From D towards DQG, one inequality at a time: ZnF⁺ at 2.1 Å, (8e, 8o)

The bond is stretched from 1.72 to 2.1 Å. H is the Coulomb Hamiltonian of 8 electrons in the 8 natural orbitals of a ¹A₁ CASSCF/def2-SVP solution, with 15 inner orbitals (8 a₁, 1 a₂, 3 b₁, 3 b₂) kept full. This finite model is defined by its integrals in double precision, and its lower bounds say nothing about the continuum.

Orbitals (C2v labels; main atomic weights; outer means beyond the valence shells):
1 (a₁): F 2sσ
2 (b₁), 3 (b₂): F 2pπ
4 (a₁): σ; F 2p 78%, Zn 4s 19%
5 (a₁): σ*; Zn 4s 49%, F 2p 17%, non-valence 23%
6 (b₁), 7 (b₂): outer F pπ
8 (a₁): outer F sσ

The determinant Φ with occupations |22220000⟩ lies at −1876.5543 hartree. E is H's lowest singlet eigenvalue, in millihartree (mEh) from there, and −E will be called the correlation energy. Starting from the D lower bound, how much does each short violated inequality of type Q or G buy?

Energy bounds are rounded outwards (lower ones down, upper ones up). The gaps and percentages that follow come from the printed numbers.

⟨H⟩ is linear in the one- and two-electron density matrices (the moments), so its minimum under conditions that every state obeys is a lower bound, here certified in interval arithmetic. The minimizing moments are called the optimum. With annihilators a, occupations n = a†a and their total N, ⟨B†B⟩ ≥ 0 for any linear combination B of monomials aa (D), a†a† (Q) or a†a (G). The moments are spin-invariant, and obey the sum rules ⟨X(N − 8)⟩ = ⟨XS_z⟩ = 0 for X = 1 or a†a.

Full CI (492 ¹A₁ functions) gives a state Ψ with the leading weights |22220000⟩ 0.951, |22202000⟩ 0.017, |21211100⟩ 0.0062, |22111010⟩ 0.0062, |21120110⟩ 0.0039, |12211001⟩ 0.0028 and occupations 1.990, 1.980, 1.980, 1.949, 0.052, 0.019, 0.019, 0.010. Ψ proves E ≤ −148.53 and is numerically exact, so a lower bound's gap to that is its own slack. D gives E ≥ −5335.4, a gap of 3492% of the correlation energy, and DQG gives E ≥ −157.92 (6.3%, in 0.1 s). Each step below finds a few monomials that expose a violation in the last optimum, imposes the condition on all their combinations (a small block of its matrix), and minimizes again. Progress is given as a share of the way from D to DQG. Moments are uncertified, and those of the D optimum include the occupations 3.862, 1.209, 1.209, 1.501, 0.084, 0.028, 0.028, 0.080.

Step 1. The optimum violates G on orbital 1 [F 2sσ]. For B = a†₁↑a₁↓, B†B = (1−n₁↑)n₁↓ = n₁↓ − n₁↑n₁↓ has the mean 0.004 in Ψ, but −2.698 in that optimum. Then E ≥ −4319.4, up by 1016.0, and 20% of the way.

Step 2. The optimum violates G on orbitals 1 [F 2sσ] and 4 [σ]. For B = a†₁↑a₄↓, B†B = (1−n₁↑)n₄↓ = n₄↓ − n₁↑n₄↓ has the mean 0.004 in Ψ, but −2.990 in that optimum. Then E ≥ −3418.1, up by 901.3, and 37% of the way.

Step 3. The optimum violates G on orbitals 1 [F 2sσ] and 2 [F 2pπ]. For B = a†₁↑a₂↑, B†B = (1−n₁↑)n₂↑ = n₂↑ − n₁↑n₂↑ has the mean 0.005 in Ψ, but −1.140 in that optimum. Then E ≥ −3352.4, up by 65.7, and 38% of the way.

Step 4. The optimum violates G on orbitals 1 [F 2sσ] and 3 [F 2pπ]. For B = a†₁↑a₃↑, B†B = (1−n₁↑)n₃↑ = n₃↑ − n₁↑n₃↑ has the mean 0.005 in Ψ, but −1.919 in that optimum. Then E ≥ −3179.2, up by 173.2, and 42% of the way.

Step 5. The optimum violates G on orbital 4 [σ]. For B = a†₄↑a₄↓, B†B = (1−n₄↑)n₄↓ = n₄↓ − n₄↑n₄↓ has the mean 0.008 in Ψ, but −1.991 in that optimum. Then E ≥ −2947.7, up by 231.5, and 46% of the way.

Step 6. The optimum violates Q on orbitals 1 [F 2sσ] and 4 [σ]. Take B₁ = a†₁↑a†₁↓ and B₂ = a†₄↑a†₄↓.
rounded mean of | Ψ | after step 5
B₁†B₁ = (1−n₁↑)(1−n₁↓) = 1 − n₁↑ − n₁↓ + n₁↑n₁↓ | 0.001 | −0.064
B₂†B₂ = (1−n₄↑)(1−n₄↓) = 1 − n₄↑ − n₄↓ + n₄↑n₄↓ | 0.018 | −0.409
B₁†B₂ = a₁↓a₁↑a†₄↑a†₄↓ = a†₄↑a†₄↓a₁↓a₁↑ | 0.003 | −1.219
The last column's −0.409 for B₂ is already impossible, and the cross term makes it worse. For B = B₁ + B₂, ⟨B†B⟩ = −0.064 − 0.409 − 2×1.219 = −2.911, against 0.025 in Ψ. Then E ≥ −2696.2, up by 251.5, and 51% of the way.

Step 7. The optimum violates G on orbitals 1 [F 2sσ], 4 [σ] and 5 [σ*]. Take B₁ = a†₄↑a₁↓ and B₂ = a†₅↑a₁↓.
rounded mean of | Ψ | after step 6
B₁†B₁ = n₁↓(1−n₄↑) = n₁↓ − n₁↓n₄↑ | 0.024 | 0.000
B₂†B₂ = n₁↓(1−n₅↑) = n₁↓ − n₁↓n₅↑ | 0.970 | −0.209
B₁†B₂ = −n₁↓a†₅↑a₄↑ | 0.000 | −0.879
The last column's −0.209 for B₂ is already impossible, and the cross term makes it worse. For B = B₁ + B₂, ⟨B†B⟩ = 0.000 − 0.209 − 2×0.879 = −1.967, against 0.994 in Ψ. Then E ≥ −2575.8, up by 120.4, and 53% of the way.

Step 8. The optimum violates G on orbitals 1 [F 2sσ], 2 [F 2pπ] and 4 [σ]. Take B₁ = a†₁↑a₂↑ and B₂ = a†₄↑a₂↑.
rounded mean of | Ψ | after step 7
B₁†B₁ = (1−n₁↑)n₂↑ = n₂↑ − n₁↑n₂↑ | 0.005 | 0.000
B₂†B₂ = n₂↑(1−n₄↑) = n₂↑ − n₂↑n₄↑ | 0.024 | −0.177
B₁†B₂ = −n₂↑a†₄↑a₁↑ | 0.000 | −0.683
The last column's −0.177 for B₂ is already impossible, and the cross term makes it worse. For B = B₁ + B₂, ⟨B†B⟩ = 0.000 − 0.177 − 2×0.683 = −1.543, against 0.029 in Ψ. Then E ≥ −2553.0, up by 22.8, and 54% of the way.

Step 9. The optimum violates G on orbitals 1 [F 2sσ], 3 [F 2pπ] and 4 [σ]. Take B₁ = a†₁↑a₃↑ and B₂ = a†₄↑a₃↑.
rounded mean of | Ψ | after step 8
B₁†B₁ = (1−n₁↑)n₃↑ = n₃↑ − n₁↑n₃↑ | 0.005 | 0.000
B₂†B₂ = n₃↑(1−n₄↑) = n₃↑ − n₃↑n₄↑ | 0.024 | −0.408
B₁†B₂ = −n₃↑a†₄↑a₁↑ | 0.000 | −1.177
The last column's −0.408 for B₂ is already impossible, and the cross term makes it worse. For B = B₁ + B₂, ⟨B†B⟩ = 0.000 − 0.408 − 2×1.177 = −2.762, against 0.029 in Ψ. Then E ≥ −2421.2, up by 131.8, and 56% of the way.

Step 10. The optimum violates G on orbitals 1 [F 2sσ] and 2 [F 2pπ]. Take B₁ = a†₂↓a₁↓ and B₂ = a†₁↑a₂↑.
rounded mean of | Ψ | after step 9
B₁†B₁ = n₁↓(1−n₂↓) = n₁↓ − n₁↓n₂↓ | 0.010 | 0.415
B₂†B₂ = (1−n₁↑)n₂↑ = n₂↑ − n₁↑n₂↑ | 0.005 | 0.003
B₁†B₂ = a†₁↓a₂↓a†₁↑a₂↑ = a†₁↑a†₁↓a₂↓a₂↑ | 0.001 | −0.936
In the last column the cross term's size exceeds the Cauchy–Schwarz limit √(0.415×0.003) = 0.035. For B = B₁ + B₂, ⟨B†B⟩ = 0.415 + 0.003 − 2×0.936 = −1.454, against 0.017 in Ψ. Then E ≥ −2353.7, up by 67.5, and 58% of the way.

Some later steps, taken in the same way:
step | type | the block's lowest eigenvalue | E ≥ | of the way | gap over −E
15 | G | −0.54 | −1788.5 | 69% | 1104%
20 | G | −0.37 | −1695.0 | 70% | 1041%
30 | G | −0.20 | −1581.9 | 72% | 965%
40 | G | −0.16 | −1451.7 | 75% | 877%

At step 10, withdrawing the block of step 1, 2, 3, 4, 5, 6, 7, 8, 9 or 10 would cost 711.0, 0.6, under 0.1, under 0.1, 9.1, 220.8, 138.5, 36.6, 138.7 or 67.5 mEh. After step 40, the whole matrices still have an eigenvalue of −0.60 in Q and −2.1 in G.